Temple and Lehmann bounds for a shifted logarithmic potential in the s wave

In the continuum in three dimensions, H = −∇² + V(r) (ħ = 1, mass ½), with V(r) = 50 ln(1 + r). Bound the lowest level E with ℓ = 0, using N-term polynomials in r times r e^(−3r) or in r² times r e^(−2.5r²) as reduced radial functions. Errors are relative to the kinetic energy.

Bounds are rounded outwards (lower ones down, upper ones up), and Temple's parameter ρ is rounded down. Errors and the gap come from the printed numbers.

Temple's bound, E ≥ ⟨H⟩ − σ²/(ρ − ⟨H⟩) with σ² = ⟨H²⟩ − ⟨H⟩², follows from (H − E)(H − ρ) ≥ 0. It needs a ρ above ⟨H⟩ and no higher than the rest of this sector's spectrum. Interval arithmetic shows V ≥ 52.659 − 0.0819/sinh²(r) − 43.31 sech²(r). That Pöschl–Teller potential, a constant plus α²s(s − 1)/sinh²(αr) − α²b(b + 1) sech²(αr) with α = 1, s = 0.91 and b = 6.1, adds −α²(b − s − 2n)² to that constant for n nodes. It therefore has its second level at 52.659 − (1·3.19)² ≈ 42.48, so take ρ = 42.4. For reference, node counting gives 27.2886736 < E < 27.2886737, with a kinetic energy near 7.86. The tables give the N-term Ritz upper bound, that state's variance and Temple bound, and Lehmann's lower bound. Brackets give errors from the middle of the node count's interval.

For u = r e^(−3r), Hu/u = 6/r − 9 + 50 ln(1 + r). ⟨1/r⟩ = 3 and ⟨ln(1 + r)⟩ ≈ 0.388479, so ⟨H⟩ ≈ 28.4240. The square is 36/r² − 108/r + 81 + 2500 ln²(1 + r) + 600 ln(1 + r)/r − 900 ln(1 + r), so ⟨H²⟩ ≈ 648.00 − 324.00 + 81.00 + 459.28 + 492.59 − 349.63 ≈ 1007.2 and σ² ≈ 199.3. Temple subtracts 199.3/13.98 ≈ 14.26.
With u normalized and ru added, the matrices of 1, H and H² are S ≈ [[1, 0.5], [0.5, 0.333333]], H ≈ [[28.424, 13.8044], [13.8044, 10.7772]] and G ≈ [[1007.24, 326.752], [326.752, 387.27]]. From the unrounded entries, Ritz's equation is λ² − 77.3684λ + 1389.20 ≈ 0. Lehmann's bound, the best Temple bound in the span, is the root below ρ of det(G − ρH − λ(H − ρS)), here λ² − 280.698λ + 6812.67 ≈ 0.
N | Ritz | its σ² | its Temple bound | Lehmann
1 | 28.43 (15%) | 199 | 14.1 (168%) | 14.1 (168%)
2 | 28.33 (13%) | 134.1 | 18.79 (108%) | 26.83 (5.8%)
3 | 27.47 (2.3%) | 9.58 | 26.82 (6.0%) | 27.223 (0.84%)
4 | 27.305 (0.21%) | 6.29 | 26.88 (5.2%) | 27.226 (0.80%)
6 | 27.2951 (0.082%) | 2.01 | 27.16 (1.6%) | 27.273 (0.20%)
8 | 27.288759 (0.0011%) | 0.0555 | 27.2850 (0.047%) | 27.28780 (0.011%)
At N = 8 (1.1 s), the Ritz state's innermost 1% of probability carries 85% of σ², and its outermost 1% carries 5%. The node count's ρ = 43.3 would take Lehmann's bound to 27.28851 (0.0021%).

For u = r e^(−2.5r²), Hu/u = 15 − 25r² + 50 ln(1 + r). ⟨r²⟩ = 0.3 and ⟨ln(1 + r)⟩ ≈ 0.39870857, so ⟨H⟩ ≈ 27.4354285. The square is 225 − 750r² + 625r⁴ + 2500 ln²(1 + r) + 1500 ln(1 + r) − 2500r² ln(1 + r), so ⟨H²⟩ ≈ 225.000000 − 225.000000 + 93.750000 + 446.349596 + 598.062855 − 379.595005 ≈ 758.5674 and σ² ≈ 5.8647. Temple subtracts 5.8647/14.965 ≈ 0.3919.
Adding r²u gives S ≈ [[1, 0.3], [0.3, 0.15]], H ≈ [[27.4354, 8.3419], [8.3419, 5.20909]] and G ≈ [[758.567, 236.12], [236.12, 193.615]]. From the unrounded entries, Ritz's equation is λ² − 71.9877λ + 1222.10 ≈ 0. Lehmann's is λ² − 80.1914λ + 1437.65 ≈ 0.
N | Ritz | its σ² | its Temple bound | Lehmann
1 | 27.44 (1.9%) | 5.86 | 27.04 (3.2%) | 27.04 (3.2%)
2 | 27.43 (1.8%) | 5.55 | 27.05 (3.0%) | 27.05 (3.0%)
3 | 27.308 (0.25%) | 1.55 | 27.205 (1.1%) | 27.223 (0.84%)
4 | 27.3001 (0.15%) | 1.05 | 27.230 (0.75%) | 27.234 (0.70%)
6 | 27.2912 (0.032%) | 0.363 | 27.267 (0.28%) | 27.268 (0.26%)
8 | 27.28952 (0.011%) | 0.170 | 27.278 (0.14%) | 27.278 (0.14%)
At N = 8 (1.3 s), the Ritz state's innermost 1% of probability carries 37% of σ², and its outermost 1% carries 8%.

With ρ = 42.4, the tables give at best 27.28780 ≤ E ≤ 27.288759, a gap of 0.012%.